Classical Heisenberg spins on the Shastry–Sutherland lattice, with J₁, J₂, J₄, J₆ and J₇

The infinite Shastry–Sutherland lattice has sites (1,−2), (−2,−1), (2,1), (−1,2), repeated with periods (6,0) and (0,6), with metric R² = x² + y². Each site has a classical unit vector S in three dimensions, and H = Σ J Sᵢ·Sⱼ, counting each pair once, with couplings labelled by symmetry class.

class | R² | example | pairs per site
1 | 8 | (4,−1) to (2,1) | 1/2
2 | 10 | (2,1) to (−1,2) | 2
4 | 32 | (1,−2) to (5,2) | 1/2
6 | 36 | (−4,1) to (2,1) | 2
7 | 58 | (−5,−2) to (2,1) | 2

Bound the ground-state energy per site, E₀, for (J₁, J₂, J₄, J₆, J₇) = (20, 8, −21, 15, −18), (−5, −5, 4, 1, −1), (3, 2, 1, 1, 1) and (−10, 8, 10, 1, 9).

Decimal bounds are rounded outwards (lower ones down, upper ones up). The field that saturates the spins is rounded up, and gaps come from the printed bounds.

The Luttinger–Tisza method relaxes |S| = 1 on every site to ⟨|S|²⟩ = 1 on average. The energy is then a quadratic form in Fourier modes, so E₀ ≥ min λ(k), where λ is the lowest eigenvalue of Λ = ½ Σ J e^(ik·r), summed over the separations r from one sublattice to another. Here k·r = ux + vy, and the sublattices are those of (2,1), (1,−2), (−1,2) and (−2,−1). The nonzero upper entries are
Λ₁₁ = Λ₂₂ = Λ₃₃ = Λ₄₄ = J₆(cos 6u + cos 6v)
Λ₁₂ = Λ₃₄ = (1/2)J₂(e^(i(−u+3v)) + e^(i(−u−3v))) + (1/2)J₇(e^(i(−7u+3v)) + e^(i(−7u−3v)))
Λ₁₃ = Λ₂₄ = (1/2)J₂(e^(i(3u+v)) + e^(i(−3u+v))) + (1/2)J₇(e^(i(3u+7v)) + e^(i(−3u+7v)))
Λ₁₄ = (1/2)J₁ e^(i(2u−2v)) + (1/2)J₄ e^(i(−4u+4v))
Λ₂₃ = (1/2)J₁ e^(i(−2u−2v)) + (1/2)J₄ e^(i(4u+4v))

Symmetric points of the zone, with some exact eigenvalues, are:
k₁ = (0°, 0°): (J₁ − 4J₂ + J₄ + 4J₆ − 4J₇)/2, (4J₆ − J₁ − J₄)/2 (×2), (J₁ + 4J₂ + J₄ + 4J₆ + 4J₇)/2
k₂ = (30°, 0°)
k₃ = (30°, 30°): (−J₁ − J₄ − 4J₆)/2 (×2), (J₁ + J₄ − 4J₆)/2 (×2)

For (20, 8, −21, 15, −18), in terms of each class's mean C = ⟨Sᵢ·Sⱼ⟩, the energy per site is E = 10C₁ + 16C₂ − (21/2)C₄ + 30C₆ − 36C₇ ≥ −205/2. A squared sum of the spins a, b, c, … of a cluster is never negative, and averaging it over the cluster's symmetry images constrains these means. Brackets give the classes of its pairs. Elaborate squares can do better than simple ones, but are listed only where they match the best bound from λ.
On the triangle a (2,1), b (−1,2), c (1,4) [bc in class 1; ab, ac in 2], L₁ = ⟨|a + b + c|²⟩ = 3 + 2C₁ + 4C₂ ≥ 0.
On the 4-site cluster a (1,−2), b (2,1), c (1,4), d (−2,5) [ab, bc, cd in 2; bd in 4; ac in 6; ad in 7], ⟨|a + b + c − d|²⟩ = 4 + 2C₂ − 2C₄ + 2C₆ − 2C₇, so L₂ = 2 + C₂ − C₄ + C₆ − C₇ ≥ 0.
On (1,−2), (8,1), (1,4) [ac in 6; ab, bc in 7], L₃ = ⟨|a − b + c|²⟩ = 3 + 2C₆ − 4C₇ ≥ 0. So E + 233/4 = (11/8)L₁ + (21/2)L₂ + (51/8)L₃ + (29/4)(1 + C₁) + (27/4)(1 + C₆) ≥ 0.
In floating point, λ = 19/2, −33.1097, −61/2 at the symmetric points. The least found is −39.8597, at k = (24.6°, 24.6°). A grid of N steps along each reciprocal period misses at most B(2π/N)²/8, where B sums bounds on Λ's second derivatives in those phases. With B = 104, the grids N = 8, 64, 8192 (refined only where needed, in interval arithmetic) have the least λ = −38.4147, −39.8487, −39.8597, and so prove E₀ ≥ −46.5, −39.98, −39.8598, in 0.1 s. The eigenvector there would need |S|² = (0.60, 1.40, 1.40, 0.60) on the sublattices.
Coplanar spins at azimuth k·r + φ on the site at r (one φ for each sublattice), with k = (27.3°, 21.8°), φ = (0°, −121.9°, 153.8°, 31.8°), all at polar angle 90° (as whenever none is given), have C = (−0.132659, −0.249115, 0.304592, −0.806857, 0.183841) and E ≤ −39.3346. So −39.8598 ≤ E₀ ≤ −39.3346. Relative to the size of the upper bound, the gaps were 161% (bonds), 48% (squares) and 1.3% (Luttinger–Tisza). The lower bound used only ⟨|S|²⟩ = 1, so it holds for every mode. The uniform mode has eigenvalue 19/2, so at magnetization M, E ≥ −39.8598 + 49.3598M², and a field h ≥ 98.72, which adds −hM, saturates the spins.

For (−5, −5, 4, 1, −1), E = −(5/2)C₁ − 10C₂ + 2C₄ + 2C₆ − 2C₇ ≥ −37/2.
On (1,−2), (2,1), (5,2) [ab, bc in 2; ac in 4], ⟨|a − 2b + c|²⟩ = 6 − 8C₂ + 2C₄, so L₄ = 3 − 4C₂ + C₄ ≥ 0.
On a (1,−2), b (2,1), c (8,1), d (1,4) [ab, bd in 2; ad, bc in 6; ac, cd in 7], ⟨|b + c − a − d|²⟩ = 4 − 4C₂ + 4C₆ − 4C₇, so L₅ = 1 − C₂ + C₆ − C₇ ≥ 0. So E + 21/2 = 2L₄ + 2L₅ + (5/2)(1 − C₁) ≥ 0.
Here λ = −21/2, −6.0208, −5/2 at the symmetric points. The least found is −21/2, at k₁.
Collinear spins with k = (0°, 0°), φ = (0°, 0°, 0°, 0°) have C = (1, 1, 1, 1, 1) and E = −21/2. So E₀ = −21/2. The gaps were 76% (bonds) and 0 (squares).

For (3, 2, 1, 1, 1), E = (3/2)C₁ + 4C₂ + (1/2)C₄ + 2C₆ + 2C₇ ≥ −10.
On the sites of L₅, ⟨|a + b + c + d|²⟩ = 4 + 4C₂ + 4C₆ + 4C₇, so L₆ = 1 + C₂ + C₆ + C₇ ≥ 0.
On the rhombus a (1,−2), b (4,−1), c (2,1), d (5,2) [bc in 1; ab, ac, bd, cd in 2; ad in 4], ⟨|a + b + c + d|²⟩ = 4 + 2C₁ + 8C₂ + 2C₄, so L₇ = 2 + C₁ + 4C₂ + C₄ ≥ 0. So E + 4 = 2L₆ + (1/2)L₇ + (1 + C₁) ≥ 0.
Here λ = −2, −1.4142, −4 at the symmetric points. The least found is −4, at k₃.
Coplanar spins with k = (30°, 30°), φ = (0°, 0°, −60°, 180°) have C = (−1, 0, −1, −1, 0) and E = −4. So E₀ = −4. The gaps were 150% (bonds) and 0 (squares).

For (−10, 8, 10, 1, 9), E = −5C₁ + 16C₂ + 5C₄ + 2C₆ + 18C₇ ≥ −46.
On (1,−2), (2,1), (−2,5) [ab in 2; bc in 4; ac in 7], ⟨|2a + b + c|²⟩ = 6 + 4C₂ + 2C₄ + 4C₇, so L₈ = 3 + 2C₂ + C₄ + 2C₇ ≥ 0. So E + 32 = 2L₆ + 5L₈ + 5(1 − C₁) + 4(1 + C₂) + 6(1 + C₇) ≥ 0.
Here λ = −32, −10.0499, −2 at the symmetric points. The least found is −32, at k₁.
Collinear spins with k = (0°, 0°), φ = (0°, 180°, 180°, 0°) have C = (1, −1, 1, 1, −1) and E = −32. So E₀ = −32. The gaps were 44% (bonds) and 0 (squares).